Li₂He⁷⁺ as a scalene triangle: a lower bound from the local energy, built term by term

An electron moves around these fixed nuclei, with positions (x, y, z) in bohr:
  1: charge 2 at (−0.03, 0.24, 0)
  2: charge 3 at (−0.35, −0.04, 0)
  3: charge 3 at (0.35, −0.02, 0)
E is the ground-state energy. In atomic units, without the constant repulsion between the nuclei, H = −∇²/2 + V, where V is the sum over the nuclei of −(charge)/(distance from the nucleus). Write Δ for ∇².
A variational calculation with many Gaussians gives E ≈ −14.878 (computed). The task is to prove a lower bound without a basis set.

Terms that are alike share a coefficient, and are written as sums:
  Σ is over all the nuclei
  Σ_A is over nucleus 1
  Σ_B is over nucleus 2
  Σ_C is over nucleus 3
  Σ_K is over the pair (1, 2), 0.43 apart
  Σ_L is over the pair (1, 3), 0.46 apart
  Σ_M is over the pair (2, 3), 0.70 apart
Inside a sum, a is the electron's distance from the first nucleus and b from the second. So |∇a| = 1 and Δa = 2/a, and c = ∇a·∇b is the cosine of the angle between the directions to the two nuclei. Also r² = x² + y² + z².

The local energy of φ = exp(−S) is
  W = Hφ/φ = V + ΔS/2 − |∇S|²/2.
For any state ψ, integration by parts gives ⟨ψ|H − W|ψ⟩ = ∫|∇ψ − ψ∇φ/φ|²/2 ≥ 0, so E ≥ inf W (Barta's inequality). Here S must be finite inside the region. It may have cusps, but no kink across a surface, which would add a delta function to W. W is concave in the coefficients of S, so optimizing them is a convex problem with one constraint for each configuration, and only a few constraints are active. Adding a multiple of f to S changes W at the rate Δf/2 − ∇S·∇f. It can raise the best bound by at most its coefficient times the sum of these rates, weighted by the active constraints' Lagrange multipliers. Limits are for ε → 0⁺. Where W diverges, the constraint is that its leading coefficient is not negative, and the rates are those of that coefficient. The rates use the printed coefficients. Multipliers and optimized values are only computed. The multipliers add up to 1, apart from those where W diverges, and negligible ones are left out. “Proved” means that W ≥ the bound was verified for all configurations by interval arithmetic on boxes, with 1/r as a coordinate far away, and with each pole bounded through its coefficient. Proved bounds are rounded down, and the gaps and their percentages come from the bounds and E as printed.

Start with S = α Σ_A(a) + β Σ_B(a) + γ Σ_C(a), a product of orbitals on all the nuclei. W's poles at the nuclei must not be negative, so α ≥ 2, β ≥ 3 and γ ≥ 3. But far away all the ∇a are parallel, so |∇S|² tends to at least 64, and the best bound is only −32. S needs each cusp only near its own nucleus.

Each new term comes from a scan of simple ones, with additive constants sized from the variational calculation. Every candidate in turn is added, with all the coefficients roughly optimized, and one is picked by how close its bound comes to the computed E, with a penalty for a long formula. The other candidates shown are sampled afterwards, favouring those that gain, but leaving out any that beat it or nearly tie. Pairs of the candidates shown are tried too, though some may be skipped. A pair is kept only if it looks clearly better than those tried that include the term picked and have no tiny coefficient. The search also tries dropping a term that it added earlier, or changing any additive constant in it. These tries are reported only when they are adopted.

Round 1. About 310 candidates are tried for a term δf, including these:
  f = Σ_C(ln(0.3 + a)), Δf = Σ_C(2/(a(0.3 + a)) − 1/(0.3 + a)²).
  f = Σ_M(ab/(a + b)), Δf = Σ_M(2a/(b(a + b)) + 2b/(a(a + b)) + 2c/(a + b) − 2a(2 + c)/(a + b)² − 2b(2 + c)/(a + b)² + 4ab(1 + c)/(a + b)³).
  f = ln(0.3 + r²), Δf = 6/(0.3 + r²) − 4r²/(0.3 + r²)².
  f = xy/(0.03 + r²)², Δf = 24r²xy/(0.03 + r²)⁴ − 28xy/(0.03 + r²)³.
  f = ln(Σ(exp(−1.5a))), for which, with m for the sum, ∇m = Σ((−1.5 exp(−1.5a))∇a), Δm = Σ((2.25 − 3/a) exp(−1.5a)) and Δf = Δm/m − |∇m|²/m².
With all the coefficients optimized again:
  f | best δ | bound
  Σ_C(ln(0.3 + a)) | 0.053 | −30.9
  Σ_M(ab/(a + b)) | 4.3 | −19.0
  ln(0.3 + r²) | no gain (meaning under about 1% of what is left to gain)
  xy/(0.03 + r²)² | no gain
  ln(Σ(exp(−1.5a))) | −4.5 | −15.4
Keep ln(Σ(exp(−1.5a))), so that S = α Σ_A(a) + β Σ_B(a) + γ Σ_C(a) + δ ln(Σ(exp(−1.5a))).
With δ = −4.5, γ = −0.5, β = −0.42 and α = −1, E ≥ −15.41 is proved, which leaves a gap of 0.53 to the computed E.
At the optimum, the active constraints are:
  (1) (−0.03, 0.15, 0.26), 0.28 from nucleus 1: multiplier 0.44
  (2) (−0.37, 0.02, 0.19), 0.20 from nucleus 2: multiplier 0.34
  (3) (0.43, 0.11, 0.07), 0.17 from nucleus 3: multiplier 0.22

Round 2. About 250 candidates are tried for a term ηf, including these:
  f = Σ_M(ln(a + b)), Δf = Σ_M(2/(a(a + b)) + 2/(b(a + b)) − 2(1 + c)/(a + b)²).
  f = ln(0.03 Σ_A(exp(−1.5a)) + Σ_B(exp(−1.5a)) + Σ_C(exp(−1.5a))).
  f = Σ_M(1/(a + b)), Δf = Σ_M(−2/(a(a + b)²) − 2/(b(a + b)²) + 4(1 + c)/(a + b)³).
  f = Σ_K(b/(0.1 + a)), Δf = Σ_K(2/(b(0.1 + a)) − 2b/(a(0.1 + a)²) − 2c/(0.1 + a)² + 2b/(0.1 + a)³).
With all the coefficients optimized again:
  f | rates at (1), (2), (3) | weighted sum | best η | bound
  Σ_M(ln(a + b)) | −0.94, −1.5, −2.0 | −1.4 | −0.17 | −15.19
  ln(0.03 Σ_A(exp(−1.5a)) + Σ_B(exp(−1.5a)) + Σ_C(exp(−1.5a))) | 0.55, −0.57, −1.1 | −0.19 | −0.38 | −15.35
  Σ_M(1/(a + b)) | 2.1, 3.2, 3.9 | 2.9 | 0.071 | −15.23
  Σ_K(b/(0.1 + a)) | 3.5, 3.3, −1.2 | 2.4 | 0.0068 | −15.38
Keep Σ_M(ln(a + b)), so that S = α Σ_A(a) + β Σ_B(a) + γ Σ_C(a) + δ ln(Σ(exp(−1.5a))) + η Σ_M(ln(a + b)).
With η = −0.17, δ = −4.3, γ = −0.2, β = −0.14 and α = −0.94, E ≥ −15.21 is proved, which leaves a gap of 0.33.
At the optimum, the active constraints are:
  (1) (−0.03, −0.01, 0), 0.25 from nucleus 1: multiplier 0.3
  (2) (−0.43, 0.04, 0.17), 0.20 from nucleus 2: multiplier 0.27
  (3) (0.48, 0.12, 0), 0.19 from nucleus 3: multiplier 0.22
  (4) (−0.03, 0.52, 0), 0.28 from nucleus 1: multiplier 0.21

Round 3. About 250 candidates are tried for a term ζf, including these:
  f = y/(0.3 + r²)², Δf = 24r²y/(0.3 + r²)⁴ − 20y/(0.3 + r²)³.
  f = x/(0.03 + r²)², Δf = 24r²x/(0.03 + r²)⁴ − 20x/(0.03 + r²)³.
  f = Σ_M(ln(0.03 + ab)), Δf = Σ_M(2a/(b(0.03 + ab)) + 2b/(a(0.03 + ab)) + 2c/(0.03 + ab) − a²/(0.03 + ab)² − b²/(0.03 + ab)² − 2abc/(0.03 + ab)²).
  f = Σ_M(ln(0.1 + ab)), Δf = Σ_M(2a/(b(0.1 + ab)) + 2b/(a(0.1 + ab)) + 2c/(0.1 + ab) − a²/(0.1 + ab)² − b²/(0.1 + ab)² − 2abc/(0.1 + ab)²).
  f = ln(Σ(1/(1 + a)²)), for which, with m for the sum, ∇m = Σ((−2/(1 + a)³)∇a), Δm = Σ(6/(1 + a)⁴ − 4/(a(1 + a)³)) and Δf = Δm/m − |∇m|²/m².
  f = xy/(0.1 + r²)², Δf = 24r²xy/(0.1 + r²)⁴ − 28xy/(0.1 + r²)³.
With all the coefficients optimized again:
  f | rates at (1), (2), (3), (4) | weighted sum | best ζ | bound
  y/(0.3 + r²)² | 17, −2.0, −4.1, 0.25 | 3.7 | 0.0038 | −15.18
  x/(0.03 + r²)² | 9400, −170, 160, −10 | 2800 | no gain
  Σ_M(ln(0.03 + ab)) | 7.0, −6.7, −7.8, −8.4 | −3.2 | −0.0027 | −15.19
  Σ_M(ln(0.1 + ab)) | 4.8, −2.7, −3.0, −6.9 | −1.4 | −0.012 | −15.18
  ln(Σ(1/(1 + a)²)) | −2.8, 1.0, 1.1, 2.7 | 0.24 | 0.29 | −15.13
  xy/(0.1 + r²)² | −7.4, 3.5, −8.1, −0.043 | −3.1 | −0.0026 | −15.19
Keep ln(Σ(1/(1 + a)²)), so that S = α Σ_A(a) + β Σ_B(a) + γ Σ_C(a) + δ ln(Σ(exp(−1.5a))) + η Σ_M(ln(a + b)) + ζ ln(Σ(1/(1 + a)²)).
With ζ = 0.3, η = −0.12, δ = −4.75, γ = −0.33, β = −0.27 and α = −1.022, E ≥ −15.15 is proved, which leaves a gap of 0.27.
At the optimum, the active constraints are:
  (1) (−0.04, 0.26, 0.3), 0.30 from nucleus 1: multiplier 0.853
  (2) (−0.28, −0.05, 0), 0.071 from nucleus 2: multiplier 0.06
  (3) (−0.36, 0, 0.15), 0.16 from nucleus 2: multiplier 0.04
  (4) (0.32, 0.01, 0), 0.042 from nucleus 3: multiplier 0.04
  (5) (1/ε, −0.1/ε, 0.1/ε), far away: multiplier 0.007

Round 4. About 240 candidates are tried for a term κf, including these:
  f = y/(0.3 + r²), Δf = 8r²y/(0.3 + r²)³ − 10y/(0.3 + r²)².
  f = y/(0.03 + r²), Δf = 8r²y/(0.03 + r²)³ − 10y/(0.03 + r²)².
  f = Σ_A(a²/(0.3 + a)), Δf = Σ_A(6/(0.3 + a) − 6a/(0.3 + a)² + 2a²/(0.3 + a)³).
  f = xy/(0.3 + r²)², Δf = 24r²xy/(0.3 + r²)⁴ − 28xy/(0.3 + r²)³.
  f = Σ_M(1/(a² + b²)), Δf = Σ_M(−12/(a² + b²)² + 8a²/(a² + b²)³ + 8b²/(a² + b²)³ + 16abc/(a² + b²)³).
  f = ln(Σ_A(exp(−6a)) + Σ_B(exp(−6a)) + 0.7 Σ_C(exp(−6a))).
With all the coefficients optimized again:
  f | rates at (1), (2), (3), (4), (5) | weighted sum | best κ | bound
  y/(0.3 + r²) | −4.6, 4.8, −0.29, −4.2, 0 | −3.8 | −0.045 | −15.072
  y/(0.03 + r²) | 0.65, 21, −0.71, −13, 0 | 1.3 | no gain
  Σ_A(a²/(0.3 + a)) | 0.22, 2.3, 0.068, 3.2, −5.5 | 0.42 | 0.25 | −15.093
  xy/(0.3 + r²)² | 0.87, −5.1, 0.23, −3.6, 0 | 0.30 | no gain
  Σ_M(1/(a² + b²)) | 14, −25, 10, −12, 0 | 10 | 0.00049 | −15.130
  ln(Σ_A(exp(−6a)) + Σ_B(exp(−6a)) + 0.7 Σ_C(exp(−6a))) | 6.5, −60, −11, −110, 33 | −2.7 | −0.011 | −15.119
Keep y/(0.3 + r²), so that S = α Σ_A(a) + β Σ_B(a) + γ Σ_C(a) + δ ln(Σ(exp(−1.5a))) + η Σ_M(ln(a + b)) + ζ ln(Σ(1/(1 + a)²)) + κy/(0.3 + r²).
With κ = −0.045, ζ = 0.33, η = −0.09, δ = −4.65, γ = −0.24, β = −0.16 and α = −1.087, E ≥ −15.08 is proved, which leaves a gap of 0.20.
At the optimum, the active constraints are:
  (1) (−0.39, −0.04, 0.24), 0.24 from nucleus 2: multiplier 0.43
  (2) (−0.02, 0.03, 0), 0.21 from nucleus 1: multiplier 0.27
  (3) (0.48, 0.08, 0.11), 0.20 from nucleus 3: multiplier 0.24
  (4) (1/ε, 0.1/ε, 0.1/ε), far away: multiplier 0.03
  (5) (−0.02, 0.34, 0), 0.10 from nucleus 1: multiplier 0.03

Round 5. About 230 candidates are tried for a term νf, including these:
  f = Σ_L(ln(0.3 + (a − b)²)), Δf = Σ_L(4(a − b)/(a(0.3 + (a − b)²)) − 4(a − b)/(b(0.3 + (a − b)²)) + 4(1 − c)/(0.3 + (a − b)²) + 8(a − b)²(c − 1)/(0.3 + (a − b)²)²).
  f = Σ_K(ln(a + b)), Δf = Σ_K(2/(a(a + b)) + 2/(b(a + b)) − 2(1 + c)/(a + b)²).
  f = Σ_L(ln(0.03 + (a − b)²)), Δf = Σ_L(4(a − b)/(a(0.03 + (a − b)²)) − 4(a − b)/(b(0.03 + (a − b)²)) + 4(1 − c)/(0.03 + (a − b)²) + 8(a − b)²(c − 1)/(0.03 + (a − b)²)²).
  f = ln(Σ(1/(0.2 + a)²)), for which, with m for the sum, ∇m = Σ((−2/(0.2 + a)³)∇a), Δm = Σ(6/(0.2 + a)⁴ − 4/(a(0.2 + a)³)) and Δf = Δm/m − |∇m|²/m².
  f = √(0.1 + r²), Δf = 3/√(0.1 + r²) − r²/((0.1 + r²)√(0.1 + r²)).
  f = Σ_K((a − b)³), Δf = Σ_K(−6a²/b + 30a + 6b²/a − 30b − 12ac + 12bc).
  f = Σ_K(ln(a² + b²)), Δf = Σ_K(12/(a² + b²) − 4a²/(a² + b²)² − 4b²/(a² + b²)² − 8abc/(a² + b²)²).
With all the coefficients optimized again:
  f | rates at (1), (2), (3), (4), (5) | weighted sum | best ν | bound
  Σ_L(ln(0.3 + (a − b)²)) | 0.17, 5.3, −3.4, 0, −11 | 0.36 | no gain
  Σ_K(ln(a + b)) | −4.5, 9.5, −4.3, 0, 3.1 | −0.31 | no gain
  Σ_L(ln(0.03 + (a − b)²)) | −3.0, −2.0, −15, 0, −30 | −6.3 | −0.0012 | −15.067
  ln(Σ(1/(0.2 + a)²)) | 6.4, −2.9, 5.1, 0, −17 | 2.7 | 0.0084 | −15.054
  √(0.1 + r²) | −0.99, 4.8, −1.7, −5.5, −0.24 | 0.29 | 0.20 | −15.031
  Σ_K((a − b)³) | 0.29, −0.84, 0.16, 0, 3.0 | 0.026 | no gain
  Σ_K(ln(a² + b²)) | −7.3, 25, −8.4, 0, −2.1 | 1.5 | 0.0045 | −15.069
Keep √(0.1 + r²), so that S = α Σ_A(a) + β Σ_B(a) + γ Σ_C(a) + δ ln(Σ(exp(−1.5a))) + η Σ_M(ln(a + b)) + ζ ln(Σ(1/(1 + a)²)) + κy/(0.3 + r²) + ν√(0.1 + r²).
With ν = 0.2, κ = −0.05, ζ = 0.3, η = −0.106, δ = −4.8, γ = −0.39, β = −0.297 and α = −1.236, E ≥ −15.038 is proved, which leaves a gap of 0.16.
At the optimum, the active constraints are:
  (1) (−0.3, −0.07, 0.21), 0.22 from nucleus 2: multiplier 0.429
  (2) (−0.03, 0.66, 0), 0.42 from nucleus 1: multiplier 0.28
  (3) (−0.02, 0.1, 0), 0.14 from nucleus 1: multiplier 0.15
  (4) (0.37, 0.03, 0.11), 0.12 from nucleus 3: multiplier 0.13
  (5) (1/ε, 0.1/ε, 0.1/ε), far away: multiplier 0.007
  (6) (0.3, −0.01, 0), 0.051 from nucleus 3: multiplier 0.004

Round 6. About 220 candidates are tried for a term τf, including these:
  f = Σ_A(ln(0.1 + a²)), Δf = Σ_A(6/(0.1 + a²) − 4a²/(0.1 + a²)²).
  f = Σ_C(√(0.3 + a²)), Δf = Σ_C(3/√(0.3 + a²) − a²/((0.3 + a²)√(0.3 + a²))).
  f = (x³ − 3xy²)/(0.03 + r²)³, Δf = −54x³/(0.03 + r²)⁴ + 162xy²/(0.03 + r²)⁴ + 48r²x³/(0.03 + r²)⁵ − 144r²xy²/(0.03 + r²)⁵.
  f = y/√(0.1 + r²), Δf = 3r²y/((0.1 + r²)²√(0.1 + r²)) − 5y/((0.1 + r²)√(0.1 + r²)).
  f = Σ_K(ln(0.1 + ab)), Δf = Σ_K(2a/(b(0.1 + ab)) + 2b/(a(0.1 + ab)) + 2c/(0.1 + ab) − a²/(0.1 + ab)² − b²/(0.1 + ab)² − 2abc/(0.1 + ab)²).
  f = ln(Σ_A(exp(−6a)) + 2 Σ_B(exp(−6a)) + Σ_C(exp(−6a))).
With all the coefficients optimized again:
  f | rates at (1), (2), (3), (4), (5), (6) | weighted sum | best τ | bound
  Σ_A(ln(0.1 + a²)) | −3.4, −7.9, 21, −1.5, 0, 9.0 | −0.68 | −0.013 | −15.024
  Σ_C(√(0.3 + a²)) | −0.27, −2.1, 2.2, 1.9, −5.5, 2.6 | −0.15 | no gain
  (x³ − 3xy²)/(0.03 + r²)³ | 42, 5.2, −4500, −150, 0, −1200 | −680 | no gain
  y/√(0.1 + r²) | 2.8, −3.3, −4.9, −1.7, 0, 0.24 | −0.68 | −0.025 | −15.018
  Σ_K(ln(0.1 + ab)) | 0.165, −8.64, 13.5, −3.11, 0, 7.04 | −0.70 | −0.012 | −15.027
  ln(Σ_A(exp(−6a)) + 2 Σ_B(exp(−6a)) + Σ_C(exp(−6a))) | −4.1, 16, −15, −21, 33, −89 | −2.4 | −0.028 | −14.984
Keep ln(Σ_A(exp(−6a)) + 2 Σ_B(exp(−6a)) + Σ_C(exp(−6a))), so that S = α Σ_A(a) + β Σ_B(a) + γ Σ_C(a) + δ ln(Σ(exp(−1.5a))) + η Σ_M(ln(a + b)) + ζ ln(Σ(1/(1 + a)²)) + κy/(0.3 + r²) + ν√(0.1 + r²) + τ ln(Σ_A(exp(−6a)) + 2 Σ_B(exp(−6a)) + Σ_C(exp(−6a))).
With τ = −0.03, ν = 0.3, κ = −0.062, ζ = 0.3, η = −0.096, δ = −4.5, γ = −0.337, β = −0.27 and α = −1.166, E ≥ −14.987 is proved, which leaves a gap of 0.11.

In all, S = −1.166 Σ_A(a) − 0.27 Σ_B(a) − 0.337 Σ_C(a) − 4.5 ln(Σ(exp(−1.5a))) − 0.096 Σ_M(ln(a + b)) + 0.3 ln(Σ(1/(1 + a)²)) − 0.062y/(0.3 + r²) + 0.3√(0.1 + r²) − 0.03 ln(Σ_A(exp(−6a)) + 2 Σ_B(exp(−6a)) + Σ_C(exp(−6a)))
gives E ≥ −14.987. The gap is 0.73% of the binding energy, −E.